A moment hierarchy for spins 3/2 on a ring of 5 diamonds

All 15 sites have spin s = 3/2. H = Σ J Sᵢ·Sⱼ over 25 bonds:
J = 1 on the path 1–2–…–15, 1–3, 1–14, 1–15, 2–4, 4–6, 5–7, 7–9, 8–10, 10–12, 11–13, 13–15
It has 1.1×10⁹ states and 320 site symmetries. Enclose its ground-state energy E₀.

Bounds, including those in the coupled state's steps, are rounded outwards (lower ones down, upper ones up). Gaps and percentages come from the printed bounds.

Luttinger–Tisza. As a matrix, J + diag(μ) ⪰ 0 for μ = 4 on {1,4,7,10,13} and 1 on {2,3,5,6,8,9,11,12,14,15}. Then H + ½Σ μSᵢ² is a sum of squares, and E₀ ≥ −½Σ μ s(s+1) = −½(5×4×3.75 + 10×1×3.75) ≥ −56.250. With s² instead, unentangled states have ⟨H⟩ ≥ −33.750.

Or split H into solvable pieces and their symmetry images, and add up the minima. S(A) sums the spins on the sites A:
  0.5 S₁·S(2,3,14,15) ≥ −0.5×(3/2)×(6 + 1) = −5.25 [5 images]
  0.25 S(1,2,3)² ≥ 0.25×(1/2)×(3/2) = 0.1875 [10 images]
Pairs in several pieces get their full J: 2×0.5 = 1 on 1–2, 2–3 (and pairs equivalent by symmetry). Subtract the squares' s(s+1) terms, 7.5×3.75 = 28.125. So E₀ ≥ −5×5.25 + 10×0.1875 − 28.125 = −52.5. Luttinger–Tisza's optimum would make 0.5 S₁·S(2,3,14,15) ≈ −7.5, below its minimum.

From above, couple spins of sizes a and b to c (a ⊗ b → c), step by step. In a coupled state Sᵢ acts as gᵢS(A) (projection theorem), with g = 1 at first. Joining A to B adds the energy K times the product S(A)·S(B), where K = Σ J gᵢgⱼ over the bonds between them:
  Align S(1,7) to 3: g = 1/2.
  Align S(2,3,5,6) to 6: g = 1/4, inner bonds 2×1×2.25 = 4.5.
  Align S(11,12) to 3: g = 1/2, inner bonds 1×2.25 = 2.25.
  Align S(14,15) to 3: g = 1/2, inner bonds 1×2.25 = 2.25.
  S₈ with S₉, 3/2 ⊗ 3/2 → 2: product (6 − 3.75 − 3.75)/2 = −0.75, K = 1, energy −0.75; g scales by 1/2 and 1/2.
  S(8,9) with S(11,12), 2 ⊗ 3 → 5: product (30 − 6 − 12)/2 = 6, K = 0, energy 0; g scales by (6 + 6)/30 = 2/5 and 3/5.
  S(8,9,11,12) with S₁₀, 5 ⊗ 3/2 → 7/2: product (15.75 − 30 − 3.75)/2 = −9, K = 2×1×(1/5) + 2×1×(3/10) = 1, energy −9; g scales by (30 − 9)/15.75 = 4/3 and −1/3.
  S(8…12) with S(14,15), 7/2 ⊗ 3 → 13/2: product (48.75 − 15.75 − 12)/2 = 10.5, K = 0, energy 0; g scales by (15.75 + 10.5)/48.75 = 7/13 and 6/13.
  S(8…12,14,15) with S₁₃, 13/2 ⊗ 3/2 → 5: product (30 − 48.75 − 3.75)/2 = −11.25, K = 2×1×(14/65) + 2×1×(3/13) = 58/65, energy −261/26; g scales by (48.75 − 11.25)/30 = 5/4 and −1/4.
  S(2,3,5,6) with S₄, 6 ⊗ 3/2 → 9/2: product (24.75 − 42 − 3.75)/2 = −10.5, K = 4×1×(1/4) = 1, energy −10.5; g scales by (42 − 10.5)/24.75 = 14/11 and −3/11.
  S(2…6) with S(8…15), 9/2 ⊗ 5 → 19/2: product (99.75 − 24.75 − 30)/2 = 22.5, K = 0, energy 0; g scales by (24.75 + 22.5)/99.75 = 9/19 and 10/19.
  S(1,7) with S(2…6,8…15), 3 ⊗ 19/2 → 13/2: product (48.75 − 12 − 99.75)/2 = −31.5, K = 4×1×(63/418)×(1/2) + 2×1×(75/494)×(1/2) + 2×1×(70/741)×(1/2) > 0.54772, energy < −17.253.
So E₀ ≤ 4.5 + 2×2.25 − 0.75 − 9 − 261/26 − 10.5 − 17.253 < −38.541, with S = 13/2.

Matrix-product states of spin 15/2 keeping 10, 30, 100 and 283 multiplets (5 s) certify E₀ ≤ −40.335, −40.421, −40.423 and −40.423. From below, minimize ⟨H⟩ over moments that obey ⟨O†O⟩ ≥ 0 for O in a growing span of operators, and two commutator conditions that any ground state meets. Quadratics are Sᵢ·Sⱼ, Sᵢ×Sⱼ and the symmetric traceless tensors SᵢᵃSⱼᵇ (also with i = j). Gaps are relative to the best trial energy, −40.423:
  the identity and the 15 spins, which is Luttinger–Tisza with the best μ (8 moments, <0.1 s): E₀ ≥ −56.250, gap 39%
  + quadratics on the 25 bonds (61 moments, <0.1 s): E₀ ≥ −42.021, gap 4.0%
  + quadratics on 50 pairs within distance 2 (116 moments, 0.1 s): E₀ ≥ −41.424, gap 2.5%
  + quadratics on all 105 pairs (184 moments, 0.3 s): E₀ ≥ −41.288, gap 2.1%
  + ⟨[H, Sᵢ·Sⱼ×Sₖ]⟩ = 0 (184 moments, 0.2 s): E₀ ≥ −41.268, gap 2.1%
  + ⟨[O†, [H, O]]⟩ ≥ 0 (184 moments, 0.7 s): E₀ ≥ −41.218, gap 2.0%
  + Sᵢ(Sⱼ·Sₖ) and Sᵢ·Sⱼ×Sₖ on connected sites (464 moments, 1 s): E₀ ≥ −40.939, gap 1.3%
So −2.7293 ≤ E₀/15 ≤ −2.6948. Entanglement gains at least −33.75 + 40.423 = 6.673, and the enclosure's width, 0.516, is 7.7% of that.

The quadratics gain 14.962 in reaching −41.288. That bound falls to −42.835 (10% of the gain lost) without Sᵢ·Sⱼ, falls to −50.115 (59% of the gain lost) without Sᵢ×Sⱼ and falls to −41.313 (under 1% of the gain lost) without the tensors.

Uncertified mean ⟨Sᵢ·Sⱼ⟩ in the last relaxation (trial state in brackets):
  distance 1: −2.25 (−2.58) on 20 pairs like 1–2, 0.81 (2.25) on 5 pairs like 2–3
  distance 2: 1.98 (2.00) on 5 pairs like 1–4, 1.52 (2.12) on 20 pairs like 2–5
  distance 3: −1.60 (−1.91) on 20 pairs like 1–5
  distance 4: 1.67 (1.72) on 5 pairs like 1–7, 1.39 (1.98) on 20 pairs like 2–8
  distance 5: −1.50 (−1.82) on 10 pairs like 1–8
The pieces' gap of 30% arises as the trial state's unrounded correlations give 0.5 S₁·S(2,3,14,15) ≈ −5.17 against −5.25 and 0.25 S(1,2,3)² ≈ 1.4 against 0.1875.

With ⟨H⟩ at most the trial energy, quadratics and commutators certify that in any ground state ⟨Sᵢ·Sⱼ⟩, averaged over the 5 pairs like 2–3, is in [−0.77, 2.25], which leaves its sign open. Likewise 9.3 ≤ S(S+1) ≤ 64.4, so the total spin is between 7/2 and 15/2.